Exactly solvable pieces for the spin-1/2 Heisenberg model on a partly bond-decorated ruby lattice, J = (1/4, 1)

Spins 1/2 sit on the infinite ruby lattice with an extra site on each bond of one kind. Its 2D cell has twelve sites (A1 to A6, B1 to B6), and B2(1,0) is B2 shifted by (1,0) cells. Each cell's 18 bonds form two symmetry classes:
class 1, J₁ = 1/4: A1–A3, A1–A5, A2–A4, A2–A6, A3–A5, A4–A6 (original bonds, making triangles)
class 2, J₂ = 1: A1–B1, A1–B4, A2–B1, A2–B2, A3–B2(1,0), A3–B6, A4–B3, A4–B4(0,−1), A5–B3(1,0), A5–B5, A6–B5, A6–B6(0,−1) (making dodecagons)
H = Σ J Sᵢ·Sⱼ counts each bond once, with ħ = 1. Bound the ground-state energy per site, e.

Decimal bounds are rounded outwards (lower ones down, upper ones up). Gaps and percentages come from the printed numbers.

Let cₖ be the mean of ⟨S·S⟩ over class k. The classes have 1/2 and 1 bonds per site, so e = (1/8)c₁ + c₂. An operator inequality on a small piece, averaged over its symmetry copies, constrains c₁ and c₂ in any state. Minimizing e under such constraints gives a lower bound. A piece's sites are numbered as listed, and a sum of spins shares its letter with its quantum number.

Single bonds allow −3/4 ≤ c₁, c₂ ≤ 1/4, so e ≥ −27/32, with the optimum c = (−3/4, −3/4).

Stars.
(a) On the two-arm star {A1, B1, B4}, K = S₂+S₃ and T = S₁+K give S₁·K = (1/2)T(T+1) − (1/2)K(K+1) − 3/8, with minimum −1 at (K, T) = (1, 1/2) (next 0 at (0, 1/2), then 1/2 at (1, 3/2)). Its two bonds of class 2 give 2c₂ ≥ −1, which the last optimum's −3/2 violates.
(b) On the three-arm star {A1, A3, B1, B4}, K = S₂+S₃+S₄ and T = S₁+K give S₁·K = (1/2)T(T+1) − (1/2)K(K+1) − 3/8, with minimum −5/4 at (K, T) = (3/2, 1) (next −3/4 at (1/2, 0), then 1/4 at (1/2, 1)). Its bonds 1–2 (class 1) and 1–3, 1–4 (class 2) give c₁ + 2c₂ ≥ −5/4, which the last optimum's −9/4 violates.
By (a) and (b), e = (3/8)(2c₂) + (1/8)(c₁ + 2c₂) ≥ −3/8 − 5/32 = −17/32, now at c = (−1/4, −1/2).

Simplices.
(c) On the triangle {A1, A3, A5}, T = S₁+S₂+S₃ gives S₁·S₂ + S₁·S₃ + S₂·S₃ = (1/2)T(T+1) − 9/8, with minimum −3/4 at T = 1/2 (next 3/4 at 3/2). Its three bonds of class 1 give 3c₁ ≥ −3/4, which the last optimum's −3/4 just meets.
They gain nothing, as c = (−1/4, −1/2) still satisfies the one inequality kept for these pieces.

Pieces with weighted inner bonds.
(d) On the 5-site piece {A1, B1, B4, A3, A5}, K = S₄+S₅, L = S₂+S₃+K and T = S₁+L give 2S₁·L + S₄·S₅ = T(T+1) − L(L+1) + (1/2)K(K+1) − 3/2, with minimum −11/4 at (K, L, T) = (0, 1, 1/2) and (1, 2, 3/2) (next −7/4 at (1, 1, 1/2)). Its bonds 1–4, 1–5, 4–5 (class 1) and 1–2, 1–3 (class 2), counted with their weights, give 5c₁ + 4c₂ ≥ −11/4, which the last optimum's −13/4 violates.
By (a) and (d), e = (9/20)(2c₂) + (1/40)(5c₁ + 4c₂) ≥ −9/20 − 11/160 = −83/160, now at c = (−3/20, −1/2).

Trial states give upper bounds.
Point the spins in a plane, with A1 at 0°, A2 at 0°, A3 at 120°, A4 at 120°, A5 at 240°, A6 at 240°, B1 at 180°, B2 at 180°, B3 at 300°, B4 at 180°, B5 at 60°, B6 at 300°, and turn them by 120° and 240° per cell along the two axes. Then c₁ = (1/4)cos 120° and c₂ = (1/4)cos 180°, so e ≤ −17/64 < −0.2656.
Put A4, A5, A6, B1, B2, B4 and B6 down and A1, A2, A3, B3 and B5 up, reversing with each step along the second axis. Then 4 of 6 and 12 of 12 bonds are antiparallel, so c = (−1/12, −1/4) and e ≤ −25/96 < −0.2604.
On each antiparallel bond of class 2, with i up and j down, now apply exp(−2iθ SˣᵢSʸⱼ), and write s = sin θ, u = cos θ. These gates commute, and a partner of spin S shortens a site's mean spin by u^(2S). Summing 2S over a site's partners gives m = 2. With g = uᵐ⁻¹, a gated bond's ⟨S·S⟩ is multiplied by gᵢgⱼ + s(gᵢ + gⱼ), and any other's by u^(2S) for each partner that its ends don't share:
  c₁ = −(1/12)u⁴
  c₂ = −(1/4)u² − (1/2)su
At s = 0.52, c ≈ (−0.0444, −0.4045) and e ≤ −0.4100.
Or isolate the bonds {A1, B1}, {A2, B2}, {A3, B6}, {A4, B4(0,−1)}, {A5, B3(1,0)} and {A6, B5}, repeated in every cell. Rotation-averaged ground states make all other bonds vanish. So e ≤ (−6 × 3/4)/12 = −3/8 = −0.375.

Each row keeps the pieces above it, except in the last column. Gaps run from the exact fractions above to the −0.4100 of the gated state, relative to its magnitude.
pieces added | inequalities kept for these pieces (the strongest for each left side) | e ≥ | gap | e ≥ from these and single bonds
single bonds | 4 | −0.8438 | 106% | −0.8438
stars | 5 | −0.5313 | 30% | −0.5313
simplices | 1 | −0.5313 | 30% | −0.7813
pieces with weighted inner bonds | 5 | −0.5188 | 27% | −0.7438
The last column also rests on:
  for simplices, e = c₂ + (1/24)(3c₁) ≥ −3/4 − 1/32 = −25/32
  for pieces with weighted inner bonds, e = (9/10)c₂ + (1/40)(5c₁ + 4c₂) ≥ −27/40 − 11/160 = −119/160
Of the inequalities kept in all rows together, seven aren't printed above, as no bound in the table needs them.

So −0.5188 ≤ e ≤ −0.4100. The gated state leaves slack 0.1910 in (a) and 0.9100 in (d). Multiplied by 9/20 and 1/40, that is 79% and 21% of the gap of 0.1088. With e ≤ −0.4100, the inequalities above force c₁ ≥ −0.247; −0.500 ≤ c₂ ≤ −0.379. Separable pairs have c₂ ≥ −1/4, so there are entangled bonds in class 2.